Counting the levels of a Cornell potential with a Gaussian contact term for charmonium

In the continuum in three dimensions, H = −0.625∇² + V(r), in GeV and GeV⁻¹, for two quarks of mass 1.6, with V(r) = −0.5/r + 0.18r + 0.2e^(−r²). For E = 2.3, 1.9 and 1.4, limit the number N(ℓ) of levels below E with angular momentum ℓ, and the total Σ(2ℓ + 1)N(ℓ).

Limits and their constants are rounded outwards to the digits shown (lower ones down, upper ones up), before being turned into whole counts. The tables' limits and the percentages come from the printed numbers.

In t = ln r, N(ℓ) counts the levels of −d²/dt² − q below −λ², where λ = ℓ + ½ and q = r²(E − V)/0.625. At E = 2.3, q = 0.032r(25 + 115r − 9r² − 10r e^(−r²)), which peaks at r ≈ 8.6 and vanishes at 13.0. As q ≤ 95.88 ≤ 10.5², only ℓ ≤ 9 can count (Hardy). Each nodal interval needs its own share of ∫q₊^p dt, where q₊ = max(q, 0) (Bargmann for p = 1, otherwise Glaser–Martin–Grosse–Thirring):
∫q₊ dt ≈ 110.29, times 1/2, gives N ≤ 55.15/λ
∫q₊² dt ≈ 7092.0, times 3/16, gives N ≤ 1330/λ³
∫q₊⁴ dt ≈ 4.4905×10⁷, times 945/8192, gives N ≤ 5181000/λ⁷
∫√q₊ dt ≈ 17.913, times 2/π, gives N ≤ 11.41, as V is monotonic (Calogero–Cohn)
Solvable wells in t, with y ∝ r^b, give both limits. Morse's c + A(2y − y²) has ⌈(√A − √(λ² − c))/|b| − ½⌉ levels. A negative count means none. Interval arithmetic proves:
(a) Aimed at ℓ = 0, y = (r/8.6)² allows q ≥ 95(2y − y²), so N ≥ ⌈4.373 − λ/2⌉.
(b) Aimed at ℓ = 0, y = (r/8.6)^(3/2) allows q ≤ 0.01 + 98(2y − y²), so N ≤ ⌈6.100 − 2√(λ² − 0.01)/3⌉.
The table has the three integral limits that depend on λ, which are to be rounded down, and the lettered ones, which are to be rounded up. Then come the range that all the limits prove, Calogero and Cohn's included, and the true N from a validated node count.
ℓ | p=1 | p=2 | p=4 | (a) | (b) | proved | N
0 | 110.3 | 10700 | 664000000 | 4.12 | 5.78 | 5–6 | 5
1 | 36.8 | 395 | 304000 | 3.62 | 5.11 | 4–6 | 5
2 | 22.1 | 85.2 | 8490 | 3.12 | 4.44 | 4–5 | 4
3 | 15.8 | 31.1 | 806 | 2.62 | 3.77 | 3–4 | 4
4 | 12.3 | 14.6 | 139 | 2.12 | 3.11 | 3–4 | 3
5 | 10.1 | 7.994 | 34.1 | 1.62 | 2.44 | 2–3 | 2
6 | 8.49 | 4.85 | 10.6 | 1.12 | 1.77 | 2 | 2
7 | 7.36 | 3.16 | 3.89 | 0.62 | 1.11 | 1–2 | 1
8 | 6.49 | 2.17 | 1.62 | 0.12 | 0.44 | 1 | 1
9 | 5.81 | 1.56 | 0.75 | −0.38 | −0.23 | 0 | 0
The total, 175, is bracketed by 5 + 12 + 20 + 21 + 27 + 22 + 26 + 15 + 17 = 165 and 6 + 18 + 25 + 28 + 36 + 33 + 26 + 30 + 17 = 219. For ℓ ≤ 9, Bargmann alone allows 1057, and all the integrals 466. Numerically, as λ rises from ½, N drops at λ ≈ 1.92, 3.71, 5.47, 7.21 and 8.93. These have Σλ ≈ 27.24 and Σλ³ ≈ 1309, which are 49% and 98% of their Lieb–Thirring limits, 55.15 and 1330.

At E = 1.9, q = 0.032r(25 + 95r − 9r² − 10r e^(−r²)), which peaks at r ≈ 7.2 and vanishes at 10.8. As q ≤ 55.87 ≤ 7.5², only ℓ ≤ 6 can count. The integrals are about 64.841, 2424.03, 5207100 and 13.911, so N ≤ 32.43/λ, 454.6/λ³, 600700/λ⁷ and 8.86.
(a) Aimed at ℓ = 0, y = (r/7.2)² allows q ≥ 55(2y − y²), so N ≥ ⌈3.208 − λ/2⌉.
(b) Aimed at ℓ = 0, y = (r/7.2)^(3/2) allows q ≤ 0.01 + 57(2y − y²), so N ≤ ⌈4.534 − 2√(λ² − 0.01)/3⌉.
ℓ | p=1 | p=2 | p=4 | (a) | (b) | proved | N
0 | 64.9 | 3640 | 76900000 | 2.95 | 4.21 | 3–5 | 4
1 | 21.7 | 135 | 35200 | 2.45 | 3.54 | 3–4 | 3
2 | 12.98 | 29.1 | 985 | 1.95 | 2.87 | 2–3 | 3
3 | 9.27 | 10.7 | 93.4 | 1.45 | 2.21 | 2–3 | 2
4 | 7.21 | 4.99 | 16.1 | 0.95 | 1.54 | 1–2 | 2
5 | 5.90 | 2.74 | 3.95 | 0.45 | 0.87 | 1 | 1
6 | 4.99 | 1.66 | 1.23 | −0.05 | 0.21 | 0–1 | 1
The total, 84, is bracketed by 3 + 9 + 10 + 14 + 9 + 11 = 56 and 5 + 12 + 15 + 21 + 18 + 11 + 13 = 95.

At E = 1.4, q = 0.032r(25 + 70r − 9r² − 10r e^(−r²)), which peaks at r ≈ 5.4 and vanishes at 8.12. As q ≤ 24.3 ≤ 5.5², only ℓ ≤ 4 can count. The integrals are about 28.785, 465.69, 188960 and 9.5093, so N ≤ 14.40/λ, 87.32/λ³, 21800/λ⁷ and 6.06.
(a) Aimed at ℓ = 0, y = (r/5.4)² allows q ≥ 24(2y − y²), so N ≥ ⌈1.949 − λ/2⌉.
(b) Aimed at ℓ = 0, y = (r/5.4)^(3/2) allows q ≤ 0.01 + 25(2y − y²), so N ≤ ⌈17/6 − 2√(λ² − 0.01)/3⌉.
ℓ | p=1 | p=2 | p=4 | (a) | (b) | proved | N
0 | 28.8 | 699 | 2800000 | 1.69 | 2.51 | 2–3 | 3
1 | 9.60 | 25.9 | 1280 | 1.19 | 1.84 | 2 | 2
2 | 5.76 | 5.59 | 35.8 | 0.69 | 1.17 | 1–2 | 1
3 | 4.12 | 2.04 | 3.39 | 0.19 | 0.51 | 1 | 1
4 | 3.20 | 0.96 | 0.59 | −0.31 | −0.16 | 0 | 0
The total, 21, is bracketed by 2 + 6 + 5 + 7 = 20 and 3 + 6 + 10 + 7 = 26.